Ground state of 6 logarithmic charges on the real line beside 1 fixed charge

6 classical unit charges move on the real line, with the pair energy −ln|x − x′|. Each also has the energy U(x) = x²/2 − x − (1/2) ln|x|, from a displaced harmonic trap and a charge 1/2 fixed at 0. Find the lowest energy E₀, and how many charges lie on each side of 0.

Bounds, including the cost of any other n, are rounded outwards (lower ones down, upper ones up). Gaps come from the printed bounds.

With the order fixed, and the number n of charges left of 0, every term is convex, so the energy lies above its tangent plane and a stationary point is that sector's minimum. Following Stieltjes, let y = Π(x − x_i). The force on x_i from the other mobile charges is y″/(2y′), and must equal U′ = x − 1 − (1/2)/x. So xy″ + (−2x² + 2x + 1)y′ vanishes at all 6 zeros of y, and is a multiple of y. The leading power fixes the factor as −12x + λ, with λ still free.

Moving −12xy to the left leaves a tridiagonal eigenvalue problem for λ:
1 ↦ 12x
x ↦ 10x² + 2x + 1
x² ↦ 8x³ + 4x² + 4x
x³ ↦ 6x⁴ + 6x³ + 9x²
x⁴ ↦ 4x⁵ + 8x⁴ + 16x³
x⁵ ↦ 2x⁶ + 10x⁵ + 25x⁴
x⁶ ↦ 12x⁶ + 36x⁵
The leading minors of λ minus this matrix, by the three-term recursion, are
λ
λ² − 2λ − 12
λ³ − 6λ² − 44λ + 48
λ⁴ − 12λ³ − 80λ² + 456λ + 576
λ⁵ − 20λ⁴ − 80λ³ + 1672λ² + 1152λ − 9216
λ⁶ − 30λ⁵ + 20λ⁴ + 3672λ³ − 7568λ² − 66336λ + 34560
λ⁷ − 42λ⁶ + 308λ⁵ + 4872λ⁴ − 45872λ³ − 95904λ² + 747648λ + 248832

The last has 7 real roots. Each gives a y with a different n, as isolating its zeros in interval arithmetic shows, so every sector is covered. Σx and E use the unrounded zeros.
λ | Σx | zeros | n | E, at least
−9.657 | 10.829 | 0.159, 0.669, 1.323, 2.048, 2.847, 3.782 | 0 | −2.4408
−4.405 | 8.203 | −1.254, 0.33, 1.038, 1.815, 2.653, 3.621 | 1 | −5.1078
−0.322 | 6.161 | −1.555, −0.59, 0.744, 1.598, 2.482, 3.483 | 2 | −5.671206
4.211 | 3.894 | −1.806, −0.916, −0.245, 1.29, 2.26, 3.311 | 3 | −4.4503
10.121 | 0.94 | −2.066, −1.224, −0.574, −0.126, 1.884, 3.046 | 4 | −1.0244
17.096 | −2.548 | −2.317, −1.509, −0.877, −0.389, −0.079, 2.623 | 5 | 5.0961
24.956 | −6.478 | −2.555, −1.773, −1.156, −0.657, −0.282, −0.055 | 6 | 14.3735
Each sector attains its E, so −5.671206 ≤ E₀ ≤ −5.671205, with n = 2. Any other n costs at least 0.56 more. For n = 2, y ≈ x⁶ − 6.161x⁵ + 6.897x⁴ + 16.10x³ − 26.52x² − 3.032x + 9.427.

Cluster bounds, for comparison. Averaging over all subsets of m charges, E is 30/(m(m − 1)) times the mean energy of a subset in the weaker field tU, with t = (m − 1)/5. The same equation gives a subset's minimum. The last column is the gap per pair, relative to the unit coupling.
m | t | best positions | minimum | factor | lower bound | gap
2 | 1/5 | −0.942, 2.603 | −0.92113 | 15 | −13.817 | 54%
3 | 2/5 | −1.123, 1.185, 3.078 | −2.01998 | 5 | −10.100 | 30%
4 | 3/5 | −1.203, 0.675, 1.93, 3.333 | −3.14353 | 5/2 | −7.859 | 15%
5 | 4/5 | −1.557, −0.483, 1.059, 2.146, 3.334 | −4.24169 | 3/2 | −6.363 | 4.6%